Effective mass along ∇x from the ground state's density, in a hexagonal lattice with plane group p3

In the infinite continuum, H = −∇² + (∇²√ρ)/√ρ has ground state √ρ, where

ρ = 1 − 0.2 C₁ − 0.4 C₂ + 0.15 C₃
C₁ = cos x + cos y + cos(x − y)
C₂ = sin x − sin y − sin(x − y)
C₃ = sin(3x − y) − sin(2x − 3y) − sin(x + 2y)

The coordinates are the phases of the reciprocal basis vectors, in which ∇² = ∂x² + ∂x∂y + ∂y². For small k along ∇x the lowest band is φ|k|². Bound φ = m/m*, which is also a mean-field condensate's superfluid fraction at this density.

Bounds are rounded outwards (lower ones down, upper ones up). Percentages come from the printed numbers.

For periodic u, the state √ρ exp(iκ(x + u)) has energy κ²J, where J = ⟨ρ|∇(x + u)|²⟩ is a mean over the cell. The best u is exact to order κ², so φ = min J. Subdividing the cell proves 0.24 ≤ ρ ≤ 2.19, so φ ≥ 0.24. By Cauchy–Schwarz, any conserved current also gives a lower bound. A uniform one gives φ ≥ 1/⟨1/ρ⟩ ≥ 0.71. At fixed x, ρ averages to 1 − 0.2 cos x − 0.4 sin x, so the best u(x) gives the harmonic mean of that, φ ≤ 0.90.

Any u has a residual r = ∇·ρ∇(x + u), and correcting it would lower J by exactly ⟨r (−∇·ρ∇)⁻¹ r⟩. Replacing ρ there by its extremes puts the minimum between J − R/0.24 and J − R/2.19, where R = ⟨r (−∇²)⁻¹ r⟩. These 37 waves are needed, with −∇²f = tf:

wave | t | mean square
f₁ = cos x | 1 | 1/2
f₂ = sin x | 1 | 1/2
f₃ = cos(x − y) | 1 | 1/2
f₄ = sin(x − y) | 1 | 1/2
f₅ = cos y | 1 | 1/2
f₆ = sin y | 1 | 1/2
f₇ = cos(3x − y) | 7 | 1/2
f₈ = cos(2x − 3y) | 7 | 1/2
f₉ = cos(x + 2y) | 7 | 1/2
f₁₀ = cos(2x − y) | 3 | 1/2
f₁₁ = sin(2x − y) | 3 | 1/2
f₁₂ = cos(x + y) | 3 | 1/2
f₁₃ = sin(x + y) | 3 | 1/2
f₁₄ = cos(x − 2y) | 3 | 1/2
f₁₅ = sin(x − 2y) | 3 | 1/2
f₁₆ = cos 2x | 4 | 1/2
f₁₇ = sin 2x | 4 | 1/2
f₁₈ = cos(2x − 2y) | 4 | 1/2
f₁₉ = sin(2x − 2y) | 4 | 1/2
f₂₀ = cos 2y | 4 | 1/2
f₂₁ = sin 2y | 4 | 1/2
f₂₂ = sin(3x − 2y) | 7 | 1/2
f₂₃ = sin(2x + y) | 7 | 1/2
f₂₄ = cos(x − 3y) | 7 | 1/2
f₂₅ = sin(x − 3y) | 7 | 1/2
f₂₆ = sin 3x | 9 | 1/2
f₂₇ = cos(3x − 3y) | 9 | 1/2
f₂₈ = sin(3x − 3y) | 9 | 1/2
f₂₉ = sin 3y | 9 | 1/2
f₃₀ = sin(4x − 2y) | 12 | 1/2
f₃₁ = cos(2x + 2y) | 12 | 1/2
f₃₂ = sin(2x + 2y) | 12 | 1/2
f₃₃ = sin(2x − 4y) | 12 | 1/2
f₃₄ = cos(4x − y) | 13 | 1/2
f₃₅ = sin(4x − y) | 13 | 1/2
f₃₆ = sin(3x − 4y) | 13 | 1/2
f₃₇ = sin(x + 3y) | 13 | 1/2

∇x·∇C₁ = −f₂ − 0.5 f₄ − 0.5 f₆, ∇x·∇C₂ = f₁ − 0.5 f₃ − 0.5 f₅ and ∇x·∇C₃ = 2.5 f₇ − 0.5 f₈ − 2 f₉. So u = 0 has r = −0.4 f₁ + 0.2 f₂ + 0.2 f₃ + 0.1 f₄ + 0.2 f₅ + 0.1 f₆ + 0.375 f₇ − 0.075 f₈ − 0.3 f₉ and R = 0.4²×(1/2)/1 + 0.2²×(1/2)/1 + 0.2²×(1/2)/1 + 0.1²×(1/2)/1 + 0.2²×(1/2)/1 + 0.1²×(1/2)/1 + 0.375²×(1/2)/7 + 0.075²×(1/2)/7 + 0.3²×(1/2)/7 ≈ 0.1669, giving 0.30 ≤ φ ≤ 0.93, which gains nothing from below. Next vary u in f₁, f₂, f₃ and f₅.

−∇·(C₁∇f₁) = (1/4) f₃ + (1/4) f₅ + (3/4) f₁₀ + (3/4) f₁₂ + f₁₆
−∇·(C₂∇f₁) = (1/4) f₄ + (1/4) f₆ − (3/4) f₁₁ − (3/4) f₁₃ + f₁₇
−∇·(C₃∇f₁) = −(3/4) f₁₁ + (1/2) f₂₁ − (1/4) f₂₅ − (3/4) f₂₈ − (3/2) f₃₂ + (7/4) f₃₅
−∇·(C₁∇f₂) = (1/4) f₄ + (1/4) f₆ + (3/4) f₁₁ + (3/4) f₁₃ + f₁₇
−∇·(C₂∇f₂) = −(1/4) f₃ − (1/4) f₅ + (3/4) f₁₀ + (3/4) f₁₂ − f₁₆
−∇·(C₃∇f₂) = −(3/4) f₁₀ + (1/2) f₂₀ − (1/4) f₂₄ + (3/4) f₂₇ + (3/2) f₃₁ − (7/4) f₃₄
−∇·(C₁∇f₃) = (1/4) f₁ + (1/4) f₅ + (3/4) f₁₀ + (3/4) f₁₄ + f₁₈
−∇·(C₂∇f₃) = −(1/4) f₂ + (1/4) f₆ + (3/4) f₁₁ + (3/4) f₁₅ − f₁₉
−∇·(C₃∇f₃) = (3/4) f₁₅ − (1/2) f₁₇ − (1/4) f₂₃ − (3/4) f₂₉ + (3/2) f₃₀ − (7/4) f₃₆
−∇·(C₁∇f₅) = (1/4) f₁ + (1/4) f₃ + (3/4) f₁₂ + (3/4) f₁₄ + f₂₀
−∇·(C₂∇f₅) = −(1/4) f₂ + (1/4) f₄ + (3/4) f₁₃ − (3/4) f₁₅ − f₂₁
−∇·(C₃∇f₅) = (3/4) f₁₃ + (1/2) f₁₉ + (1/4) f₂₂ + (3/4) f₂₆ − (3/2) f₃₃ − (7/4) f₃₇

With coefficients c₁, c₂, c₃ and c₅, J = 1 + 0.4 c₁ − 0.2 c₂ − 0.2 c₃ − 0.2 c₅ + 0.5 c₁² − 0.05 c₁c₃ − 0.05 c₁c₅ + 0.5 c₂² + 0.1 c₂c₃ + 0.1 c₂c₅ + 0.5 c₃² − 0.05 c₃c₅ + 0.5 c₅². Near its minimum, u = −0.38 f₁ + 0.17 f₂ + 0.17 f₃ + 0.17 f₅ has J ≈ 0.872 and
r = −0.003 f₁ − 0.004 f₂ + 0.0025 f₃ + 0.0875 f₄ + 0.0025 f₅ + 0.0875 f₆ + 0.375 f₇ − 0.075 f₈ − 0.3 f₉ + 0.038625 f₁₀ + 0.14775 f₁₁ + 0.0195 f₁₂ + 0.171375 f₁₃ + 0.051 f₁₄ − 0.019125 f₁₅ − 0.144 f₁₆ − 0.10525 f₁₇ + 0.034 f₁₈ − 0.08075 f₁₉ + 0.02125 f₂₀ − 0.0395 f₂₁ − 0.006375 f₂₂ + 0.006375 f₂₃ + 0.006375 f₂₄ − 0.01425 f₂₅ − 0.019125 f₂₆ − 0.019125 f₂₇ − 0.04275 f₂₈ + 0.019125 f₂₉ − 0.03825 f₃₀ − 0.03825 f₃₁ − 0.0855 f₃₂ + 0.03825 f₃₃ + 0.044625 f₃₄ + 0.09975 f₃₅ + 0.044625 f₃₆ + 0.044625 f₃₇.
Then R ≈ 0.0404 (its largest parts being 25% from f₇, 16% from f₉ and 12% from f₁₃), so 0.70 ≤ φ ≤ 0.86. The best u has the symmetry of ∇x·∇ρ, and all such waves up to a cutoff give:

symmetrized waves in u | J ≤ | φ ≥ | φ ≤ | width/(1 − φ) | time
30 with t ≤ 7 | 0.838 | 0.812 | 0.835 | 14% | 0.6 ms
72 with t ≤ 19 | 0.8306 | 0.8285 | 0.8304 | 1.1% | 0.8 ms
162 with t ≤ 43 | 0.82983 | 0.82963 | 0.82981 | 0.11% | 2 ms
336 with t ≤ 91 | 0.8297651 | 0.8297591 | 0.8297644 | 0.0031% | 4 ms

So 1.2051613 ≤ m*/m ≤ 1.2051691. Second order in ρ − 1 gives 1 − 0.1669, which is provably too high, by about 2.0% of 1 − φ.

Changing the modulation gives:

ρ | second order | certified φ
1 − 0.1 C₁ − 0.2 C₂ + 0.075 C₃ | 0.958 | [0.959, 0.960]
1 + 0.1 C₁ + 0.2 C₂ − 0.075 C₃ | 0.958 | [0.954, 0.955]
1 − 0.4 C₂ + 0.15 C₃ | 0.863 | [0.840, 0.842]
1 − 0.2 C₁ + 0.15 C₃ | 0.953 | [0.946, 0.947]
1 − 0.2 C₁ − 0.4 C₂ | 0.850 | [0.844, 0.845]